Barta bounds for the 1sσ level of SiH¹⁴⁺ at R = 0.4

An electron in ℝ³ has H = −½Δ − 14/r_A − 1/r_B in atomic units, with A and B fixed 0.4 apart. With ξ = (r_A+r_B)/0.4 and η = (r_B−r_A)/0.4, 1sσ is f(ξ)g(η), where f has no node and g has no node. We enclose its energy E without any integral.

Bounds are rounded outwards (lower ones down, upper ones up). Gaps come from the printed bounds.

The atomic ψ = exp(−14r_A) has Hψ/ψ = −98 − 1/r_B, which has no floor. With both cusps, exp(−14r_A − r_B) has Hψ/ψ = −197/2 − 14cos θ, where AB subtends θ at the electron, so −225/2 ≤ E ≤ −169/2.

For E = −(25/2)p², 2r_Ar_B(H−E) acts on fg as the sum of
X = −(ξ²−1)∂² − 2ξ∂ + p²(ξ²−1) − 6ξ and Y = −(1−η²)∂² + 2η∂ + p²(1−η²) − 5.2η.
X's lowest eigenvalue α and Y's lowest β grow with p and cancel at 1sσ, so α + β ≥ 0 at some p proves E ≥ −(25/2)p². By Barta's inequality they lie within the ranges of Xf/f and Yg/g for positive trial functions.

From below, take p = 2.855, t = (ξ−1)/(ξ+1) in [0,1), and f = (ξ+1)^(0.06) e^(−2.855ξ). Then Xf/f has the term (5.71×1.06 − 6)ξ ≥ 0.0526, and the rest is −0.4026 − 0.0036t, which runs from −0.4026 at t = 0 to −0.4062 at 1. Adding the ξ term's 0.0526, α ≥ −0.354.
Put g = exp(∫v dη) with v = 2.6 + 0.2η. Then Yg/g = 8.1510 − 5.2η − 8.1510η² − (1−η²)(6.96 + 1.04η + 0.04η²) + 2η(2.6 + 0.2η)
= 1.1910 − 1.04η − 0.8310η² + 1.04η³ + 0.04η⁴,
whose turning and end values are 0.4000 at η = −1, 1.4101 at −0.37, 0.3649 at 0.87 and 0.4000 at 1. So β ≥ 0.364, α + β ≥ 0.01, and E ≥ −(25/2)(2.855)² ≥ −101.9. Here and below, coefficients are shown rounded, but each step and value uses the exact ones.

From above, take p = 2.83, and f = (ξ+1)^(0.06) e^(−2.83ξ). Then Xf/f has the term (5.66×1.06 − 6)ξ ≤ −0.0004, and the rest is −0.3996 − 0.0036t, which runs from −0.3996 at t = 0 to −0.4032 at 1. Adding the ξ term's −0.0004, α ≤ −0.400.
Put g = exp(∫v dη) with v = 2.77 + 0.02η. Then Yg/g = 8.0089 − 5.2η − 8.0089η² − (1−η²)(7.6929 + 0.1108η + 0.0004η²) + 2η(2.77 + 0.02η)
= 0.316 + 0.2292η − 0.2764η² + 0.1108η³ + 0.0004η⁴,
which runs from −0.3000 at η = −1 to 0.3800 at 1. So β ≤ 0.380, α + β ≤ −0.02, and E ≤ −(25/2)(2.83)² ≤ −100.11.

At p = 2.855, β's floor 0.364 becomes −4.80 without the coefficient 2.6 and 0.00 without the coefficient 0.2. Without (ξ+1)^(0.06), Xf/f would fall like −0.29ξ and give no bound.

Tuning p and the polynomials in the two exponents, of the listed degrees in t and η, gives these bounds on E. It starts from a fit to the finite-difference results below. The slack is how far the floors lie under α and β at the true p.
degrees | lower | upper | gap/(−E) | slack under α, β | time
0, 0 | −376 | −17 | 357% | 0.003, 6 | 6 ms
0, 1 | −113 | −100 | 13% | 0.003, 0.4 | 60 ms
1, 2 | −101.38 | −100.47 | 0.91% | 2×10⁻⁵, 0.05 | 0.1 s
1, 3 | −100.64 | −100.49 | 0.15% | 2×10⁻⁵, 0.007 | 0.1 s
2, 4 | −100.523 | −100.499 | 0.024% | <10⁻⁶, 0.001 | 0.2 s
3, 6 | −100.5035 | −100.5019 | 0.0016% | <10⁻⁶, 6×10⁻⁵ | 0.3 s
4, 8 | −100.50245 | −100.50232 | 0.00013% | <10⁻⁶, 4×10⁻⁶ | 0.3 s

Finite differences, uncertified, give E ≈ −100.502 and α = −β ≈ −0.3872. At degree 2, the best Yg/g touches its floor at −1.00 (weight 0.07) and 0.85 (weight 0.93), the weights being the Lagrange multipliers of the search for the highest floor. As a distribution these have ⟨η⟩ = 0.72 and ⟨η²⟩ = 0.74, against the true 0.82 and 0.71.